Which orbitals give the best lower bound from a few operators: one C–N π bond and one lone pair of the molecule CC(=O)C=N with its C4–N bond stretched to 2.60 Å

The molecule C₃H₅NO (SMILES CC(=O)C=N, with its heavy atoms numbered from the left), with its C4–N bond stretched from 1.25 to 2.60 Å. We keep 4 electrons in 3 atom-centred combinations of RHF/6-31G orbitals, and freeze the other 34. They are 1 = sp(N), 2 = p(C4), 3 = p(N).

Let a_p and b_p remove an up and a down electron from orbital p, and E_pq = a_p†a_q + b_p†b_q. Then H = Σ h_pq E_pq + ½ Σ (pq|rs) (E_pq E_rs − δ_qr E_ps) is defined by these rounded integrals, with h_pq = h_qp and (pq|rs) = (qp|rs) = (rs|pq). Any others are set to zero. That can drop small repulsion integrals, apart from their mean field, which we add to h. With that and the rounding, this H is only a model of the active space. Energies are in millihartree.
h11 = −2209, h22 = −1030, h33 = −1775, h23 = 18
(11|11) = 772, (11|22) = 195, (11|33) = 614, (22|22) = 543, (22|33) = 204, (33|33) = 622
(13|13) = 99, (23|23) = 3
(11|23) = −22, (22|23) = −13, (33|23) = −22
(12|13) = −5

E₀ is the lowest energy of this finite-basis H for 4 electrons with total spin 0. ⟨H⟩ is linear in the moments γ_pq = ⟨E_pq⟩ and Γ(pq|rs) = ⟨E_pq E_rs⟩ − δ_qr γ_ps, the spin-free one- and two-electron reduced density matrices (RDMs). As H is real, we can take the state to be real, with γ_pq = γ_qp and Γ(pq|rs) = Γ(rs|pq) = Γ(qp|sr). Minimizing ⟨H⟩ over all values of the moments that meet a chosen set of necessary conditions is a semidefinite program, and gives a lower bound (the variational 2-RDM method, or bootstrap).

Our operators are the excitations E_pq, the triplet excitations M_pq = √6 b_p†a_q, the singlet pairs S_pq = b_q a_p + b_p a_q, the triplet pairs T_pq = √6 a_q a_p, the hole pairs S† and T†, and c_p = √2 a_p and c†. The square roots only clear fractions. Averaging a state over all directions of its spin leaves γ and Γ unchanged, so we always do so, for trial states too. Then γ and Γ determine the averages of our operators' products. Normal ordering gives
⟨E_pq†E_rs⟩ = δ_pr γ_qs + Γ(qp|rs)
⟨M_pq†M_rs⟩ = 3δ_pr γ_qs − Γ(qp|rs) − 2Γ(qs|rp)
⟨S_pq†S_rs⟩ = Γ(pr|qs) + Γ(ps|qr)
For holes, add 2δ_pq w_rs + 2δ_rs w_pq − δ_ps w_rq − δ_rq w_ps to each Γ(pq|rs), where w = δ − γ.

The N-representability conditions that we impose are:
- Sum rules, two for the number of electrons and one for the total spin: R = Σ γ_pp − 4, R_pq = Σ_r Γ(pq|rr) − 3γ_pq and V_pq = Σ_r Γ(pr|rq) are zero.
- Box bounds: 0 ≤ γ_pp ≤ 2, 0 ≤ Γ(pp|qq) ≤ 4, and any other γ is within ±1 and Γ within ±2.
- ⟨A†A⟩ ≥ 0 for each single operator A above.
- The square O†O has ⟨O†O⟩ ≥ 0 for every real combination O of the operators in a chosen basis, so that their moment matrix ⟨A†B⟩ is positive semidefinite. It has a block for each type of operator, and the constant 1 counts as type E. Complete blocks give the P (S, T), Q (S†, T†) and G (E, M) conditions. With only two holes, Q alone would already be exact.

This H is small enough to diagonalize, so we do that first. To make a trial state, we take the main kets of the exact lowest state, and optimize and round their amplitudes. This trial state, which we don't normalize, gives an upper bound. In its kets, pq creates the singlet pair a_p†b_q† + a_q†b_p†, and pp creates a_p†b_p†.
ψ = 100|11 23⟩ + 20|11 22⟩ + 20|11 33⟩ − 3|22 33⟩
Its energy is U ≈ −4740.439, and its correlation energy, counted from the determinant of its most occupied natural orbitals, is 128. The orbitals hold 2.00, 1.00 and 1.00 electrons. By the gap we mean U minus the lower bound, and by a gain or loss a rise or fall of the lower bound. We also solve with complete blocks beforehand, and use that bound and E₀ to judge our progress and decide when to stop.

We start with an empty basis. The bound is then −5053.

A complete block is the same condition in any orbitals, but a few operators are not, and nor are the box bounds. We add up to 15 operators in these orbitals, and then start again in localized orbitals that span the same space. To set that budget, we made a first run in each set of orbitals, not shown here. Each could go past 15 operators while its gap was still large, but had to stop once it had 27 or more. They added 6 and 10 respectively. We took the smallest number, but at least 15. At each step we look for single operators or small groups that would rule out the current minimizer, and shortlist them, mainly by cheap estimates that use ψ. We try each candidate by solving again, and keep the one that raises the bound most per operator. Those that we show or work through are picked afterwards: the winner, and a sample that favours large gains and violations. Choices are made before rounding, and ties or very near ties are broken arbitrarily. Gains, losses and computed bounds follow from the rounded gaps, so a very small gain or loss shows as zero. Moments, matrix entries, weights and other diagnostics are each rounded from unrounded values, so they can disagree in the last digits, or show as zero when small. Numbers are computed in floating point unless they are called proved. Proved bounds are rounded outwards, and the windows between them come from the printed numbers, as do percentages. By the minimizer we mean the optimal moments, taken near their analytic centre if they aren't unique.

The dual solution is a certificate: it writes ⟨H⟩ as the bound plus nonnegative terms, such as weighted squares. A term's slack is its value in ψ, so the slacks add up to the gap and show where the bound, or ψ, falls short. In a tight certificate, an operator's square can therefore have a large weight only if the operator nearly annihilates ψ. A certificate's split into squares isn't unique, so squares that we quote in different places can come from different splits.

Step 1. The gap is 313. We try 22 candidates, and show 9.
(a) The minimizer has Γ(13|13) = −2 (−0.01 in ψ; coefficient 99 in ⟨H⟩, counting every term with this moment), γ11 = 2, γ33 = 1, Γ(11|11) = 2 and Γ(33|33) = 0. For O = S11† + S33†,
⟨O†O⟩ = [4 − 4γ11 + 2Γ(11|11)] + [4 − 4γ33 + 2Γ(33|33)] + 4Γ(13|13) = 0.00 + 0.00 − 8.00 = −8.00, against 0.06 in ψ.
Adding S11† and S33† would constrain Γ(13|13), whose box-bound term has slack 197. They gain 198.
(b) The minimizer has Γ(23|23) = −2 (0.04 in ψ; coefficient 3 in ⟨H⟩), γ22 = 1, Γ(22|33) = 1 and Γ(23|32) = 1. For O = M23 − M32,
⟨O†O⟩ = [3γ33 − 2Γ(22|33) − Γ(23|32)] + [3γ22 − 2Γ(22|33) − Γ(23|32)] + 6Γ(23|23) = 0.00 + 0.00 − 12.00 = −12.00, against 0.5 in ψ.
Adding M23 and M32 would constrain Γ(23|23), whose box-bound term has slack 6. They gain 6. The new minimizer satisfies this square mainly by moving Γ(23|23) from −2 to 0.
Gains from other candidates: E13 and E31 → 190; M12, M13 and M31 → 210; M12 and M31 → 20; M13 and M21 → 20; M13, M21 and M31 → 209; M13 and M31 → 190; S11†, S23† and S33† → 236.
We keep S11† and S33†.

Step 2. The gap is 114.6. We try 22 candidates, and show 9.
Terms with most slack, taking at most one from each block: 28(2 − Γ(11|23)) has 34; 18(2 − Γ(23|33)) has 33.
(a) The minimizer has Γ(23|23) = −2 (0.04 in ψ; coefficient 3 in ⟨H⟩), γ22 = 1, γ33 = 1, Γ(22|33) = 1 and Γ(23|32) = 1. For O = M23 − M32,
⟨O†O⟩ = [3γ33 − 2Γ(22|33) − Γ(23|32)] + [3γ22 − 2Γ(22|33) − Γ(23|32)] + 6Γ(23|23) = 0.00 + 0.00 − 12.00 = −12.00, against 0.5 in ψ.
Adding M23 and M32 would constrain Γ(23|23), whose box-bound term has slack 6. They gain 6.0.
(b) The minimizer has Γ(23|33) = 2 (0.19 in ψ; coefficient −44 in ⟨H⟩) and Γ(33|33) = 0. For O = S33 − 0.8 S23,
⟨O†O⟩ = 2Γ(33|33) + 0.64[Γ(22|33) + Γ(23|32)] − 3.2Γ(23|33) = 0.00 + 1.28 − 6.40 = −5.12, against 0.69 in ψ.
Adding S23 and S33 would constrain Γ(23|33), whose box-bound term has slack 33. They gain 35.5.
(c) The minimizer has Γ(12|13) = 2 (0.03 in ψ; coefficient −10 in ⟨H⟩), γ11 = 2 and Γ(11|11) = 2. For O = S11† − 0.8 S23†,
⟨O†O⟩ = [4 − 4γ11 + 2Γ(11|11)] + 0.64[2 − γ22 − γ33 + Γ(22|33) + Γ(23|32)] − 3.2Γ(12|13) = 0.00 + 1.28 − 6.40 = −5.12, against 1.1 in ψ.
Adding S23† would constrain Γ(23|33), Γ(12|13) and γ23, whose box-bound terms have slack 33 + 20 + 7 = 60. It gains 37.6.
Gains from other candidates: E23 and E33 → 10.6; E32 and E33 → 24.7; M23, M32 and M33 → 52.7; M23 and M33 → 35.6; S22 and S33 → 6.0; S22† → 6.0.
We keep S23†, which puts a singlet pair into p(C4) and p(N). The new certificate has S23† in the square of S33† + 0.56 S11† − 0.05 S23†, with weight 84, and its cross terms with S23† supply all of the coefficient −10 of Γ(12|13) in ⟨H⟩.

Step 3. The gap is 77.0. We try 16 candidates, and show 8.
Terms with most slack: 28(2 − Γ(11|23)) has 34; 30(1 − γ23) has 18.
(a) The minimizer has γ23 = 1 (0.38 in ψ; coefficient 36 in ⟨H⟩), Γ(22|23) = −0.05 (0.19 in ψ; coefficient −26 in ⟨H⟩), γ22 = 1.00, γ33 = 1.00, Γ(22|22) = 0.00, Γ(22|33) = 1.00 and Γ(23|32) = 1.00. For O = M23 − 0.6 M22,
⟨O†O⟩ = [3γ33 − 2Γ(22|33) − Γ(23|32)] + 0.36[3γ22 − 3Γ(22|22)] − 1.2[3γ23 − 3Γ(22|23)] = 0.00 + 1.08 − 3.78 = −2.70, against 0.46 in ψ.
Adding M22 and M23 would constrain γ23, whose box-bound term has slack 18. They gain 27.3.
(b) The minimizer has Γ(23|23) = −2 (0.04 in ψ; coefficient 3 in ⟨H⟩), Γ(11|23) = 2 (0.77 in ψ; coefficient −44 in ⟨H⟩), γ11 = 2.00 and Γ(11|11) = 2.00. For O = E23 + E32 − 0.7 E11,
⟨O†O⟩ = [γ33 + Γ(23|32)] + [γ22 + Γ(23|32)] + 0.49[γ11 + Γ(11|11)] + 2Γ(23|23) − 2.8Γ(11|23) = 2.00 + 2.00 + 1.96 − 4.00 − 5.60 = −3.64, against 3.8 in ψ.
Adding E11, E23 and E32 would constrain Γ(11|23) and Γ(23|23), whose box-bound terms have slack 34 + 6 = 40. They gain 6.0.
(c) The minimizer has Γ(33|33) = 0.00. For O = S22† + S33†,
⟨O†O⟩ = [4 − 4γ22 + 2Γ(22|22)] + [4 − 4γ33 + 2Γ(33|33)] + 4Γ(23|23) = 0.00 + 0.00 − 8.00 = −8.00, against 0.31 in ψ.
Adding S22† would constrain γ23 and Γ(23|23), whose box-bound terms have slack 18 + 6 = 24. It gains 33.3.
Gains from other candidates: E32 and E33 → 9.2; M23 and M32 → 6.0; M23 and M33 → 29.0; S22 and S33 → 6.0; S23 and S33 → 28.6.
We keep S22†, which puts a singlet pair into p(C4).

In tables, O combines the new operators, and perhaps some already in the basis, so that its square has a negative average at the minimizer.

Step 4. The gap is 43.7. We try 21 candidates, and show 9.
The off-diagonal moments that lower the minimizer's energy most, relative to ψ, are Γ(23|33) = 0.97 (0.19 in ψ; coefficient −44 in ⟨H⟩), Γ(22|23) = 0.93 (0.19 in ψ; coefficient −26 in ⟨H⟩) and Γ(11|23) = 1.10 (0.77 in ψ; coefficient −44 in ⟨H⟩).
add | O | ⟨O†O⟩ | in ψ | gain
E23, E32, E33 | E33 − 0.7 E32 − 0.4 E23 | −1.2 | 1.4 | 18.4
E32, E33 | E33 − 0.8 E32 | −0.87 | 1.4 | 14.8
M11, M32 | M11 − M32 | −5.4 | 0.12 | 43.6
M12, M13 | M12 − M13 | −5.4 | 0.01 | 43.6
M22, M32 | M32 + 0.6 M22 | −2.3 | 0.46 | 43.7
M23, M33 | M23 + 0.6 M33 | −2.4 | 0.46 | 43.7
S22, S23 | S22 − 0.6 S23 | −1.5 | 0.31 | 43.6
S23, S33 | S33 − 0.6 S23 | −1.6 | 0.31 | 43.6
S12†, S13† | S12† + S13† | −3.6 | 0 | 43.7
We keep M22 and M32. To see why M32 and M22 go together, note that M32|11 22⟩ = −M22|11 23⟩. These kets have amplitudes 20 and 100 in ψ, so they cancel in M32 + 0.2 M22. Its square averages to 0 in ψ, against 0.12 for M32 alone. The new certificate has M22 in the square of M32 + 0.2 M22, with weight 49.

With 6 operators added, the bound is −4740.447 and the gap is 0.008. We stop here, because little is left to gain in this way.

For a proof in whole numbers, we take the conditions that we chose, and leave out operators or split blocks wherever that loses little. We then search for whole numbers near their sum-of-squares certificate for 100⟨H⟩, by lattice reduction and simulated annealing, having found nothing good enough for 10⟨H⟩, 20⟨H⟩ or 40⟨H⟩. Each Gram matrix Z below is given by its lower triangle. It is positive semidefinite, since in Gaussian elimination every pivot is positive, and so Σ Z_AB ⟨A†B⟩ ≥ 0.

M32: 4964
M22: 966 188
Pivots: 4964, 0.02

S11†: 27636
S22†: 0 10611
S33†: 2475 75 1490
S23†: −250 2149 250 490
Pivots: 27636, 10611, 1268, 0.33

Single squares, with |O|² = O†O: 29926|S13†|² + 14840|S12†|²
Sum rules: −56146 R + 3148 R11 + 1512 R22 − 4400 R23 + 28326 R33 − 19820 V11 + 4980 V22 − 1000 V23 − 206 V33
Subtract the averages of all these from 100⟨H⟩. For example, these coefficients of 100⟨H⟩ split as follows:
γ23: 3600 = −9596 (S†) + 13200 (sum rules) − 4 (remainder)
Γ(11|23): −4400 = −4400 (sum rules)
Γ(12|31): −1000 = −1000 (sum rules)
Γ(13|31): 9900 = 29926 (single squares) − 20026 (sum rules)
Γ(22|23): −2600 = −5796 (M) + 8596 (S†) − 5400 (sum rules)
Γ(23|33): −4400 = 1000 (S†) − 5400 (sum rules)
The remainder is −474044 − 4γ23, which by the box bounds is at least −474048.
So E₀ ≥ −474048/100. The computed bound was −4740.447, so this shorter proof gives up 0.033.

With the trial state, we have proved −4740.480 ≤ E₀ ≤ −4740.438, a window of 0.042, or 0.033% of ψ's correlation energy. Our earlier diagonalization gave E₀ ≈ −4740.447, so the lower bound is off by 0.033 and the upper by 0.009.

Now take localized orbitals. In terms of the first set of orbitals χ, they are:
1 = sp(N) ≈ χ1
2 = π(C4–N) ≈ 0.73χ2 + 0.69χ3
3 = π*(C4–N) ≈ 0.69χ2 − 0.73χ3
The integrals are rounded afresh, so E₀ may change a little:
h11 = −2209, h22 = −1365, h33 = −1440, h23 = 371
(11|11) = 772, (11|22) = 371, (11|33) = 438, (22|22) = 361, (22|33) = 389, (33|33) = 434
(12|12) = 43, (13|13) = 57, (23|23) = 188
(11|23) = −208, (22|23) = −4, (33|23) = −33
(12|13) = −49

As before, we first diagonalize H, solve with complete blocks, and make a trial state:
ψ = 20|11 22⟩ − 13|11 33⟩ − |11 23⟩
Its energy is U ≈ −4741.692, and its correlation energy, counted from its first ket, is 125. The orbitals hold 2.00, 1.40 and 0.60 electrons.

With the same starting basis, the bound is −6401.

Step 1. The gap is 1659. We try 22 candidates, and show 11.
Terms with most slack: 279(2 − Γ(12|31)) has 552; 169(2 − Γ(11|23)) has 346; 188(2 + Γ(23|23)) has 205.
(a) The minimizer has Γ(11|23) = 2 (−0.05 in ψ; coefficient −416 in ⟨H⟩) and Γ(12|31) = 2 (0.02 in ψ; coefficient −98 in ⟨H⟩). For A = S12† and B = S13†,
⟨A†A⟩ = 2 − γ11 − γ22 + Γ(11|22) + Γ(12|21) = 0
⟨A†B⟩ = −γ23 + Γ(11|23) + Γ(12|31) = 4, ⟨B†B⟩ = 2 − γ11 − γ33 + Γ(11|33) + Γ(13|31) = 0
So O = A − B has ⟨O†O⟩ = −8.0, against 0 in ψ.
Adding S12† and S13† would constrain Γ(12|31) and Γ(11|23), whose box-bound terms have slack 552 + 346 = 898. They gain 896.
(b) The minimizer has Γ(12|31) = 2 (0.02 in ψ; coefficient −98 in ⟨H⟩), γ22 = 2, γ23 = 0, γ33 = 0, Γ(12|21) = −2 and Γ(13|31) = 0. For O = E12 − E13,
⟨O†O⟩ = [γ22 + Γ(12|21)] + [γ33 + Γ(13|31)] − 2[γ23 + Γ(12|31)] = 0.00 + 0.00 − 4.00 = −4.00, against 0 in ψ.
Adding E12 and E13 would constrain Γ(12|31), whose box-bound term has slack 552. They gain 608.
(c) The minimizer has Γ(11|23) = 2 (−0.05 in ψ; coefficient −416 in ⟨H⟩), γ11 = 2, Γ(11|11) = 2, Γ(22|33) = 0 and Γ(23|32) = 0. For O = M11 + M23,
⟨O†O⟩ = [3γ11 − 3Γ(11|11)] + [3γ33 − 2Γ(22|33) − Γ(23|32)] − 2[Γ(11|23) + 2Γ(12|31)] = 0.00 + 0.00 − 12.00 = −12.00, against 1.8 in ψ.
Adding M11 and M23 would constrain Γ(12|31) and Γ(11|23), whose box-bound terms have slack 552 + 346 = 898. They gain 766.
Gains from other candidates: E12, E13 and E31 → 870; M11 and M32 → 653; M12 and M13 → 886; M12 and M21 → 86; M21 and M31 → 321; S11, S22 and S33 → 431; S12 and S13 → 573; S11† and S23† → 196.
We keep S12† and S13†. Since S12† puts an electron into the nearly full sp(N), it nearly annihilates ψ, and its square averages to about 0 there. The new certificate has S12† in the square of S13† − 0.98 S12†, with weight 130, and its cross terms with S12† supply −253 of the coefficient −416 of Γ(11|23) in ⟨H⟩.

Step 2. The gap is 763. We try 22 candidates, and show 9.
Off the diagonal, the energy is lowered most by Γ(11|23) = 0.82 (−0.05 in ψ; coefficient −416 in ⟨H⟩), Γ(23|23) = −2 (−0.91 in ψ; coefficient 188 in ⟨H⟩) and Γ(12|13) = 2 (0.00 in ψ; coefficient −98 in ⟨H⟩).
add | O | ⟨O†O⟩ | in ψ | gain
E23, E32 | E23 + 0.6 E32 | −1.7 | 0.01 | 240
M12, M21 | M12 − M21 | −12 | 1.8 | 86
M13, M21 | M13 + M21 | −12 | 1.8 | 196
M22, M23 | M22 − M23 | −12 | 1.5 | 116
M23, M33 | M23 + M33 | −12 | 1.5 | 116
S11, S22, S23, S33 | S33 − 0.8 S23 + 0.7 S11 + 0.4 S22 | −17 | 2.1 | 707
S11, S22, S33 | S33 + 0.7 S11 + 0.7 S22 | −11 | 2.0 | 431
S23, S33 | S23 − S33 | −8.0 | 1.0 | 116
S11†, S22†, S33† | S11† + S22† + 0.7 S33† | −17 | <0.1 | 452
We keep S11, S22, S23 and S33. The new certificate has S11 in the square of S23 − 0.58 S33 − 0.46 S11 − 0.44 S22, with weight 53, and its cross terms with S11 supply all of the coefficient 57 of Γ(13|13) in ⟨H⟩.

Step 3. The gap is 56.3. We try 14 candidates, and show 7.
Slack in each block or other part of the certificate, leaving out any that rounds to zero: single operators 1, S 55.
Terms with most slack: the square of S23 − 0.6 S33 − 0.5 S11 − 0.48 S22 with weight 44 has 47.
(a) The minimizer has Γ(12|13) = 0.45 (0.00 in ψ; coefficient −98 in ⟨H⟩), γ11 = 1.72 (2.00 in ψ), γ33 = 0.51, Γ(11|22) = 3.15, Γ(11|33) = 0.57, Γ(12|21) = −1.32 and Γ(13|31) = −0.13. For O = M21 + 0.9 M13,
⟨O†O⟩ = [3γ11 − 2Γ(11|22) − Γ(12|21)] + 0.81[3γ33 − 2Γ(11|33) − Γ(13|31)] − 5.4Γ(12|13) = 0.18 + 0.42 − 2.43 = −1.83, against 1.8 in ψ.
Adding M13 and M21 gains 22.3.
(b) The minimizer has Γ(12|12) = −1.52 (0.00 in ψ; coefficient 43 in ⟨H⟩) and γ22 = 1.77. For O = E12 + E21,
⟨O†O⟩ = [γ22 + Γ(12|21)] + [γ11 + Γ(12|21)] + 2Γ(12|12) = 0.45 + 0.40 − 3.04 = −2.19, against 0.60 in ψ.
Adding E12 and E21 gains 14.4.
(c) The minimizer has Γ(12|13) = 0.45 (0.00 in ψ; coefficient −98 in ⟨H⟩) and Γ(11|11) = 1.45 (2.00 in ψ). For A = S11† and B = S23†,
⟨A†A⟩ = 4 − 4γ11 + 2Γ(11|11) = 0
⟨A†B⟩ = 2Γ(12|13) = 0.89, ⟨B†B⟩ = 2 − γ22 − γ33 + Γ(22|33) + Γ(23|32) = 0
So O = A − B has ⟨O†O⟩ = −1.8, against 0.01 in ψ.
Adding S11† and S23† gains 36.0, though neither helps alone.
Gains from other candidates: E23 and E32 → 8.2; M12 and M21 → 19.8; M13 and M31 → 4.8; S11† and S22† → 22.3.
We keep S11† and S23†. The new certificate has S23† in the square of S23† − 0.41 S11†, with weight 73.

Step 4. The gap is 20.30. We try 6 candidates.
Slack by part: single operators 0.5, S 19.3, S† 0.5.
Terms with most slack: the square of S33 + 0.77 S22 + 0.5 S23 + 0.31 S11 with weight 43 has 18.
As a check, we then solve for each operator not yet in block S†, with these gains: S22† → 8.79; S33† → 5.09.
The best of these is also the best of our candidates. We keep S22†, which puts a singlet pair into π(C4–N). Note that S23†|11 23⟩ = −S22†|11 33⟩. These kets have amplitudes −1 and −13 in ψ, so they cancel in S23† + 0.077 S22†. Its square averages to less than 0.000001 in ψ, against 0.0070 for S23† alone. The new certificate has S22† in the square of S23† + 0.19 S11† + 0.08 S22†, with weight 94.

Step 5. The gap is 11.51. We try 5 candidates.
Terms with most slack: the square of S33 + 0.66 S22 + 0.2 S11 − 0.1 S23 with weight 71 has 11.4.
As a check, we then solve for each operator not yet in block S†, with these gains: S33† → 11.12.
The best of these is also the best of our candidates. We keep S33†, which puts a singlet pair into π*(C4–N). Note that S22†|11 33⟩ = S33†|11 22⟩. These kets have amplitudes −13 and 20 in ψ, so they cancel in S22† + 0.65 S33†. Its square averages to 0 in ψ, against 1.2 for S22† alone. The new certificate has S33† in the square of S22† + 0.67 S33† + 0.3 S11†, with weight 71, and its cross terms with S33† supply all of the coefficient 188 of Γ(23|23) in ⟨H⟩.

With 10 operators added, the bound is −4742.085 and the gap is 0.393. We stop here, because little is left to gain in this way.

For a proof in whole numbers, we take the conditions that we chose, and leave out operators or split blocks wherever that loses little. We then search for whole numbers near their sum-of-squares certificate for 20⟨H⟩, by lattice reduction and simulated annealing, having found nothing good enough for 2⟨H⟩, 4⟨H⟩ or 10⟨H⟩. Each Gram matrix Z below is given by its lower triangle. It is positive semidefinite, since in Gaussian elimination every pivot is positive, and so Σ Z_AB ⟨A†B⟩ ≥ 0.

S11†: 5535
S23†: −490 3861
S22†: 215 290 1440
S33†: 285 0 940 626
Pivots: 5535, 3818, 1407, 0.39

S12†: 5450
S13†: −2240 5081
Pivots: 5450, 4160

Sum rules: −8914 R + 865 R11 + 1105 R22 − 3840 R23 + 2814 R33 − 4215 V11 − 375 V22 + 2520 V23 + 274 V33
Subtract the averages of all these from 20⟨H⟩. For example, these coefficients of 20⟨H⟩ split as follows:
γ23: 14840 = 3320 (S†) + 11520 (sum rules)
Γ(11|23): −8320 = −4480 (S†) − 3840 (sum rules)
Γ(12|21): 860 = 5450 (S†) − 4590 (sum rules)
Γ(12|31): −1960 = −4480 (S†) + 2520 (sum rules)
Γ(13|31): 1140 = 5081 (S†) − 3941 (sum rules)
Γ(22|23): −160 = 1160 (S†) − 1320 (sum rules)
Γ(23|23): 3760 = 3760 (S†)
Γ(23|32): 3760 = 3861 (S†) − 101 (sum rules)
Γ(23|33): −1320 = −1320 (sum rules)
The remainder is −94844 + 2γ33, which by the box bounds is at least −94844.
So E₀ ≥ −94844/20. The computed bound was −4742.085, so this shorter proof gives up 0.115.

With the trial state, we have proved −4742.200 ≤ E₀ ≤ −4741.691, a window of 0.509, or 0.41% of ψ's correlation energy. Our earlier diagonalization gave E₀ ≈ −4742.084, so the lower bound is off by 0.116 and the upper by 0.393.

Each set of orbitals has its own trial state, and complete blocks would leave them gaps of 0.008 and 0.393. So to compare them, we give how far each gap is above that:
operators added, at most | atom-centred orbitals | localized orbitals
0 | 313 | 1659
2 | 114.6 | 763
4 | 43.7 | 763
6 | 0.000 | 55.9
8 | 0.000 | 19.91
10 | 0.000 | 0.000
The search in atom-centred orbitals stopped at 6 operators, so its column can't improve beyond that.